Gap of a valence-bond solid of spins 3/2 and 2

An infinite chain repeats the sites A, B, C, D, E, F, of spins 3/2, 3/2, 2, 2, 2, 2. H = Σhᵢ has P(3) on AB, P(5/2) + 3P(7/2) on BC, P(3) + 3P(4) on CD, P(3) + 3P(4) on DE, P(3) + 3P(4) on EF and P(5/2) + 3P(7/2) on FA, where P(J) projects two neighbours on total spin J. Bound the bulk gap Δ.

All bounds are rounded outwards (lower ones down, upper ones up). The percentage width comes from the printed bounds, as does the percentage after “at least”, which is rounded down.

The ground state Ω has n = 1, 2, 2, 2, 2, 2 spin-½ singlets on AB, BC, CD, DE, EF, FA, which caps J at 2, 3/2, 2, 2, 2, 3/2, and is unique by the AKLT argument. With x = Sᵢ·Sᵢ₊₁:
AB: J = 0, 1, 2, 3 has x = −15/4, −11/4, −3/4, 9/4, so h = (4x + 15)(4x + 11)(4x + 3)/5760
BC, FA: J = 1/2, 3/2, 5/2, 7/2 has x = −9/2, −3, −1/2, 3, so h = −(2x + 9)(x + 3)(x − 10)/210
CD, DE, EF: J = 0, 1, 2, 3, 4 has x = −6, −5, −3, 0, 4, so h = −(x + 6)(x + 5)(x + 3)(x − 7)/630

Upper bounds. The single mode ΣuᵢSᵢᶻΩ is orthogonal to Ω. Sᵢᶻ raises a bond's total spin J by at most 1, so the bond costs K|uᵢ − uᵢ₊₁|², with K the product of the top J's probability, the mean squared matrix element and the first penalty. Correlations are ⟨SᵢᶻSⱼᶻ⟩ = (Sᵢ+1)(Sⱼ+1)/3 times −n/(n+2) for each bond between.
bond | J: probability | squared element | K | −n/(n+2)
AB | 0: 1/6, 1: 5/12, 2: 5/12 | 2 → 3: 7/20 | 7/48 | −1/3
BC | 1/2: 1/2, 3/2: 1/2 | 3/2 → 5/2: 7/10 | 7/20 | −1/2
CD | 0: 1/5, 1: 9/20, 2: 7/20 | 2 → 3: 4/5 | 7/25 | −1/2
DE | 0: 1/5, 1: 9/20, 2: 7/20 | 2 → 3: 4/5 | 7/25 | −1/2
EF | 0: 1/5, 1: 9/20, 2: 7/20 | 2 → 3: 4/5 | 7/25 | −1/2
FA | 1/2: 1/2, 3/2: 1/2 | 3/2 → 5/2: 7/10 | 7/20 | −1/2
For uᵢ = (−1)ⁱ a cell has energy 2023/300 and squared norm 2239/57, so Δ ≤ 0.172. Multiplying uᵢ by 2, 2, 2, 3, 3, 2 on A, B, C, D, E, F changes these to 2821/75 and 63656/285, so Δ ≤ 0.169. Optimizing a plane wave that alters Ω's matrix-product tensors on 1, 2, 3 sites (31, 135, 547 parameters, 1 s) gives Δ ≤ 0.168, 0.1381, 0.1365 at a phase per cell of 0. On 2 sites, waves with Sᶻ = 0, 1, 2 give 0.1381, 0.1381, 0.389.

On three sites the penalized spins of the two bonds overlap by 6j symbols. The lowest sectors of h₁ + h₂ with several states in which both bonds can be penalized:
sites | total spin | bond spins | overlaps | least nonzero level
ABC | 1 | 3 × 5/2 | [[√2/10]] | 50E² − 100E + 49 = 0, E = (10 − √2)/10
ABC | 2 | 3 × 5/2,7/2 | [[3√21/35,√7/35]] | 175E³ − 875E² + 1195E − 441 = 0, E = 0.6036
ABC | 3 | 3 × 5/2,7/2 | [[9√7/35,√70/35]] | 175E³ − 875E² + 1114E − 252 = 0, E = 0.2873
BCD | 3/2 | 5/2,7/2 × 3 | [[3√21/35], [√7/35]] | 175E³ − 875E² + 1195E − 441 = 0, E = 0.6036
BCD | 5/2 | 5/2,7/2 × 3,4 | [[13√14/70,3√30/70], [3√42/70,√10/70]] | 6125E⁴ − 49000E³ + 129250E² − 119310E + 21168 = 0, E = 0.2298
BCD | 7/2 | 5/2,7/2 × 3,4 | [[2√105/35,4/7], [√70/14,√6/14]] | 245E³ − 1960E² + 4736E − 3231 = 0, E = 1.153
CDE | 1 | 3 × 3 | [[1/5]] | 4/5
CDE | 2 | 3,4 × 3,4 | [[1/2,3√7/70], [3√7/70,1/70]] | (175E² − 605E + 252)(175E² − 795E + 792) = 0, E = 0.4844
CDE | 3 | 3,4 × 3,4 | [[7/10,√21/14], [√21/14,1/14]] | (35E² − 108E + 18)(35E² − 172E + 180) = 0, E = (54 − 3√254)/35
FAB has the same least levels as ABC.
EFA has the same least levels as BCD.
DEF has the same least levels as CDE.
Over all sectors, listed or not, the nonzero levels are at least 0.2873 on ABC and FAB; 0.2297 on BCD and EFA; 0.1767 on CDE and DEF. As H² ≥ Σ(hᵢ + hᵢ₊₁)² − Σhᵢ², and h² is at most its largest weight times h, H² ≥ γH holds with γ, set by DE, equal to 0.1767 + 0.1767 − 3, which is not positive.

Lower bounds. Let εₘ be the least nonzero level of m consecutive terms with open ends. Terms more than 1 apart commute, so their products are ≥ 0, and ‖h‖ ≤ 3. Squaring the block and adding its translates, as Knabe did, then gives Δ ≥ (mεₘ − 3)/(m − 1), which no length below makes positive. More flexibly, a semidefinite program makes Σᵢⱼhᵢhⱼ/(m − |i − j|) − γΣhᵢ/m + Y⊗1 − 1⊗Y ≥ 0 on the block, where Y acts on the excited states of m − 1 terms, within each total spin. Over all translates Y cancels and only distant products are missing, so H² ≥ γH and Δ ≥ γ.
m | largest matrix | εₘ ≥ | its total spin and sites | unknowns in Y | γ | seconds
2 | 5 | 0.1767 | 3, CDE | 11 | fails (≈ −0.63) | 0.07
3 | 17 | 0.1642 | 2, CDEF | 158 | 0.0246 | 0.4
4 | 60 | 0.1542 | 5/2, BCDEF | 2289 | 0.1289 | 5
5 | 216 | 0.1557 | 2, BCDEFA | – | not run | 0.7

What mattered at m = 3. Each version of that inequality is limited by a worst block state (uncertified), whose products at distance 0, 1, … add up to about the best γ, in units of its energy. With Y = 0 it has 23, 54, 23% of its energy on successive terms, whereas Y forces equal shares, on average over where the block starts.
version | % of its energy in the leading parts of h | products by distance | γ
Y = 0 | DE(3): 48, CD(3): 23, EF(3): 23, DE(4): 5, the rest: 1 | 1.120, −1.466, 0.163 | none
no products beyond distance 1 | CD(3): 17, EF(3): 17, DE(3): 15, BC(5/2): 15, the rest: 36 | 1.095, −1.462 | none
full | DE(3): 22, CD(3): 20, EF(3): 20, BC(5/2): 13, the rest: 25 | 1.0433, −1.1034, 0.0847 | 0.0246

So 0.1289 ≤ Δ ≤ 0.1365, a width of 5.6% of the upper bound. The bound from the best explicit u above is too high by at least 23%.